The C2–C3 spin correlation in [3]dendralene from density matrices under an energy cap

[3]Dendralene, C₆H₈, is the planar all-trans zigzag CH₂–CH–C(CH₂)–CH–CH₂, numbered 1 to 5 in that order, with C6 on C3. Its chain bonds lie in the yz plane at ±30° to +y, with the even atoms towards +z, and all its angles are 120°. Its bonds, and their symmetric copies, are C1–C2 = 1.35, C2–C3 = 1.50, C3–C6 = 1.36 and C–H = 1.09 Å. Ĥ is the Coulomb Hamiltonian of 6 π electrons (38 more are frozen) in 6 orbitals: π₁² π₂² π₃² of Hartree–Fock (RHF) in cc-pVDZ, and the 3 virtual π combinations closest to the STO-3G space. Its rounded integrals define a finite-basis problem, not the continuum one. Energies are in mEh, with totals counted from E(RHF) = −231.798 Eh. The Fock levels are π₁ −464 (33% on C3), π₂ −372, π₃ −296 (36% on C6), π₄ 195 (34% on C6), π₅ 284 and π₆ 417 (35% on C3). Percentages are uncertified weights of orbitals on atoms and, below, of vectors in excitations i → a of the RHF determinant (only the largest are listed).

ψ is the lowest of 95 ¹A₁ states (in C₂v), and A is the C2–C3 spin correlation, the scalar product of the π spins on the two atoms, averaged over its C₂v images. Operators are projected on these states. Atomic orbitals are the valence STO-3G functions, projected on the active orbitals and Löwdin-orthogonalized. Enclose ⟨A⟩ in ψ by semidefinite programs over the 204 elements of the one- and two-electron density matrices, given the electron number N, the spin S and an upper bound U on the energy. Bounds are rounded outwards. Widths are taken from the printed bounds; other table entries, intermediate steps and diagnostics use unrounded values.

On the ¹A₁ states, verified factorizations give A₋ = −0.5 ≤ A ≤ A₊ = 0.25. Every state has ⟨O†O⟩ ≥ 0 for O ~ aa (D), a†a† (Q) and a†a (G), and ⟨O†O + OO†⟩ ≥ 0 for aaa (T1) and a†aa (T2). For O ~ a†a that keep its spin and spatial symmetry, the eigenstate ψ also obeys 7 Brillouin equations ⟨[Ĥ, O]⟩ = 0 (B) and, being the lowest, stability, ⟨[O†, [Ĥ, O]]⟩ ≥ 0 (St). So ⟨A⟩ lies between the extremes of A over all density matrices that pass these tests and have ⟨Ĥ⟩ ≤ U; no gap is needed. With U = −79.82, from full CI, verified dual solutions give these intervals, whose widths are in units of 0.0187, the distance from RHF's −0.0266 to the uncertified true −0.0453:
conditions | largest block | seconds | energy ≥ | ⟨A⟩ | width
D and occupations ≤ 2 | 13 | 0.25 | −889 | [−1.406, 0.670] | 110
DQ | 13 | 0.30 | −151 | [−0.439, 0.116] | 30
DQG | 20 | 0.53 | −82.7 | [−0.097, −0.020] | 4.1
DQG + B | 20 | 0.55 | −82.7 | [−0.095, −0.021] | 4.0
DQG + T1 + T2 | 112 | 6.3 | −79.854 | [−0.0495, −0.0414] | 0.43
DQG + T1 + T2 + B | 112 | 6.9 | −79.854 | [−0.0494, −0.0415] | 0.42

B removes 3.9% of the DQG width. It cannot raise the energy bound, since the relaxed set is closed under orbital rotations. T1 and T2 take the distance from that bound to U from 2.88 to 0.034, for which a square-root law predicts a width of 0.077×√(0.034/2.88) ≈ 0.0084; it is 0.0081. Keeping occupations between 0 and 2, DQG + B gives [−0.109, −0.009] without D, [−0.101, −0.015] without Q and [−0.434, 0.114] without G.

On states of this N and S, with the squares O†O sorted by O's spin, the DQG certificates read, with rounded multipliers, A + 0.097 ⪰ 0.00710(U − Ĥ) + squares, whose mean in ψ includes 36% from triplet G, 24% from singlet G and 20% from singlet D; and −0.020 − A ⪰ 0.00861(U − Ĥ) + squares, whose mean in ψ includes 56% from triplet G, 34% from singlet G and 5.7% from singlet D. DQG's extreme one-electron density matrices (uncertified) differ most in:
element | at the minimum | in ψ | at the maximum
π₁–π₄ | −0.036 | 0.018 | 0.037
π₃–π₆ | −0.031 | 0.018 | 0.036
π₃ | 1.867 | 1.900 | 1.909
π₄ | 0.134 | 0.104 | 0.098
The minimum has |⟨[Ĥ, O]⟩| = 18 for the rotation of π₁ into π₄, and a violated doublet T2 condition, led by a†(π₁) a(π₁) a(π₅). The maximum has |⟨[Ĥ, O]⟩| = 13 for the rotation of π₁ into π₄, and a violated doublet T2 condition, led by a†(π₃) a(π₁) a(π₅).

Looser caps give these intervals, beside the extremes over genuine states under the same cap:
cap U | all ¹A₁ states (uncertified) | DQG | DQG + B | DQG + B + St
none | – | [−0.613, A₊] | [−0.613, A₊] | [−0.613, A₊]
0 (RHF) | [−0.258, 0.114] | [−0.290, 0.127] | [−0.285, 0.124] | [−0.285, 0.124]
−74.6 (CISD) | [−0.097, 0.002] | [−0.124, 0.012] | [−0.121, 0.011] | [−0.121, 0.011]
−79.82 (full CI) | [−0.0469, −0.0438] | [−0.097, −0.020] | [−0.095, −0.021] | [−0.095, −0.021]

The RHF value, −0.02655, is first excluded by DQG + T1 + T2, and DQG + T1 + T2 + B proves that correlation in this space lowers ⟨A⟩ by 0.0149 to 0.0229. ⟨A⟩ is negative, as DQG is the first to prove.